The terms of spin 0 of g¹⁰ with Coulomb repulsion on a sphere: a test of Hund's first rule by pair counting

Ten electrons occupy the 18 states of one l = 4 shell, without spin–orbit coupling. With n_λ the number of pairs of orbital angular momentum λ,
H = 100 n₀ + 17 n₁ + 20 n₂ − 7 n₃ − n₄ − 17 n₅ − 6 n₆ − 18 n₇ + 20 n₈,
scaled and rounded from Coulomb repulsion on a sphere's surface, less its monopole part. Bound E, the lowest of the 342 terms of spin 0, and compare it with the term that Hund's rules pick.

Bounds are rounded outwards (lower ones down, upper ones up), the certificate's collected terms down, and the distance to Hund's term up. Gaps and percentages come from the printed numbers.

Hund's term ⁹G occurs once and contains the determinant with m = 4, …, −4 up and m = 4 down. That has n₀ = 1/9, n₁ = 10/3, n₂ = 5/9, n₃ = 70/9, n₄ = 1, n₅ = 110/9, n₆ = 13/9, n₇ = 50/3 and n₈ = 17/9, so E(⁹G) ≈ −455.22. Likewise m = 4, 3, 2, 1, 0 up and m = 4, 3, 2, 1, 0 down is a ¹Z state with n₀ = 1/9, n₁ = 1, n₂ ≈ 0.772, n₃ = 127/33, n₄ ≈ 2.05, n₅ = 340/39, n₆ = 410/99, n₇ ≈ 16.43 and n₈ ≈ 7.92, so, from the unrounded numbers, E ≤ −295.8.

Minimizing ⟨H⟩ over mean n_λ ≥ 0, under conditions that every state obeys, bounds E from below. Of the 45 pairs, spin 0 makes Y = n₁ + n₃ + n₅ + n₇ = S(S + 1)/2 + 3·10·8/8 = 30 triplets. So E ≥ −630.0, at n₆ = 15 and n₇ = 30. The squares of the charge and spin multipoles of rank k ≤ 8 can't be negative: G_k = 10 + 2 Σ R_k n_λ ≥ 0 and G′_k = 30 + 2 (Σ_(λ odd) − 3 Σ_(λ even)) R_k n_λ ≥ 0, with the 6j symbol R_k = 9(−1)^λ{4 4 λ; 4 4 k}. The eight holes form pairs too. In a channel of w = 2λ + 1 (singlet) or 3(2λ + 1) (triplet) states, reordering the operators counts h_λ = n_λ + w(1 − 2·10/18) ≥ 0 of them, so n₀ ≥ 1/9, n₁ ≥ 1, n₂ ≥ 5/9, n₃ ≥ 7/3, n₄ ≥ 1, n₅ ≥ 11/3, n₆ ≥ 13/9, n₇ ≥ 5 and n₈ ≥ 17/9. With v particles unpaired (the seniority), the quasi-spin Casimir gives n₀ = (10 − v)(10 − v)/36. The levels divide into 1 with v = 0, 4 with v = 2, 37 with v = 4, 130 with v = 6 and 170 with v = 8, so n₀ ≤ 25/9.

Each step imposes the violated condition that raises the bound most. Only the closest runners-up are named, and bounds come from the unrounded minima.
1. G₂ = 10 + (1540 n₀ + 1309 n₁ + 883 n₂ + 334 n₃ − 230 n₄ − 665 n₅ − 791 n₆ − 392 n₇ + 784 n₈)/770 is −20.7 there. Imposing G₂ ≥ 0 gives E ≥ −441.3, at n₃ ≈ 10.34, n₄ = 15 and n₇ ≈ 19.66. In its place, n₈ ≥ 17/9 would give −580.9, n₁ ≥ 1 would give −595.0 and n₃ ≥ 7/3 would give −604.4.
2. G₄ = 10 + (2002 n₀ + 1001 n₁ − 299 n₂ − 949 n₃ − 467 n₄ + 581 n₅ + 721 n₆ − 784 n₇ + 196 n₈)/1001 is −22.2 there. Imposing G₄ ≥ 0 gives E ≥ −363.9, at n₃ = 784/33, n₅ = 63/13, n₆ = 15 and n₇ ≈ 1.40. In its place, G′₇ (which was −16) would give −417.0, G′₃ (which was −28) would give −421.8 and n₅ ≥ 11/3 would give −422.4.
3. Imposing n₀ ≥ 1/9 gives E ≥ −356.8, at n₀ = 1/9, n₃ ≈ 23.34, n₅ ≈ 4.69, n₆ = 134/9 and n₇ ≈ 1.97. In its place, n₈ ≥ 17/9 would give −358.6.
4. Imposing n₈ ≥ 17/9 gives E ≥ −351.5, at n₀ = 1/9, n₃ ≈ 19.34, n₅ ≈ 4.93, n₆ = 13, n₇ ≈ 5.73 and n₈ = 17/9. In its place, G₁ (which was −22) would give −352.6.
5. G′₄ = 30 − (6006 n₀ − 1001 n₁ − 897 n₂ + 949 n₃ − 1401 n₄ − 581 n₅ + 2163 n₆ + 784 n₇ + 588 n₈)/1001 is −19.8 there. Imposing G′₄ ≥ 0 gives E ≥ −348.7, at n₀ = 1/9, n₃ ≈ 17.39, n₄ ≈ 4.18, n₅ ≈ 8.33, n₆ ≈ 8.82, n₇ ≈ 4.28 and n₈ = 17/9. In its place, n₂ ≥ 5/9 would give −349.8.
6. G₁ = 10 − (20 n₀ + 19 n₁ + 17 n₂ + 14 n₃ + 10 n₄ + 5 n₅ − n₆ − 8 n₇ − 16 n₈)/10 is −15.6 there. Imposing G₁ ≥ 0 gives E ≥ −347.0, at n₀ = 1/9, n₁ ≈ 2.60, n₃ ≈ 9.68, n₄ ≈ 4.18, n₅ ≈ 4.01, n₆ ≈ 8.82, n₇ ≈ 13.72 and n₈ = 17/9. In its place, n₂ ≥ 5/9 would give −347.3.
7. Imposing n₂ ≥ 5/9 gives E ≥ −345.7, at n₀ = 1/9, n₁ = 23/10, n₂ = 5/9, n₃ ≈ 9.60, n₄ ≈ 3.70, n₅ ≈ 4.38, n₆ ≈ 8.75, n₇ ≈ 13.72 and n₈ = 17/9.
Now all 26 hold. For a certificate, subtract the conditions with rounded multipliers, collect terms, and give all 45 pairs the lowest coefficient:
H ≥ H − 12.648 G₂ − 3.9578 G₄ − 63.533 h₀ − 1.7719 h₈ − 0.16985 G′₄ − 0.11111 G₁ − 2.2176 h₂ + 12.915 (Y − 30)
≥ −548.077 + 4.496 n₀ + 4.496 n₁ + 4.497 n₂ + 4.497 n₃ + 4.497 n₄ + 4.498 n₅ + 4.498 n₆ + 4.497 n₇ + 4.497 n₈
≥ −548.077 + 45·4.496 ≥ −345.8. The unrounded certificate, which isn't printed, proves the stronger −345.7.

The best S = 0 vector in 1,070 determinants, with n_λ ≈ 0.18, 2.73, 1.25, 6.47, 3.57, 8.02, 6.56, 12.79, 3.44, gives E ≤ −296.9. Its excess of 48.9 over −345.8 comes from the certificate's terms (multiplier times value in the unrounded state), led by 3.9578·4.94 for G₄ (40%), 12.648·1.49 for G₂ (39%), 63.533·0.0639 for h₀ (8%), 1.7719·1.55 for h₈ (6%) and 0.16985·10.1 for G′₄ (4%). The linear program (4 ms) leaves a gap of 31% of 158.4, that vector's distance to ⁹G. For O cubic in the fermion operators, O†O + OO† ≥ 0 has no three-body part. These T1 and T2 conditions (0.1 s) raise the bound to −313.8 (gap 11%).
So 141.4 ≤ E − E(⁹G) ≤ 158.4, with the lower bound from the run with T1 and T2, whose own certificate isn't printed. The terms of spin 0 obey Hund's first rule, as is proved from step 1 on.

Lower and upper bounds on the lowest term of each spin, measured from ⁹G:
S | how many | linear program | + T1, T2 | at most
4 | 1 | −16.8 | −12.3 | 0.0
3 | 27 | 32.9 | 44.7 | 58.7
2 | 198 | 70.7 | 90.1 | 108.8
1 | 502 | 96.6 | 120.7 | 142.5
0 | 342 | 109.5 | 141.4 | 158.4
⁹G is the only term with S = 4, so that row is exactly 0.
The ground state has S = 4, and a change of spin costs at least 44.7.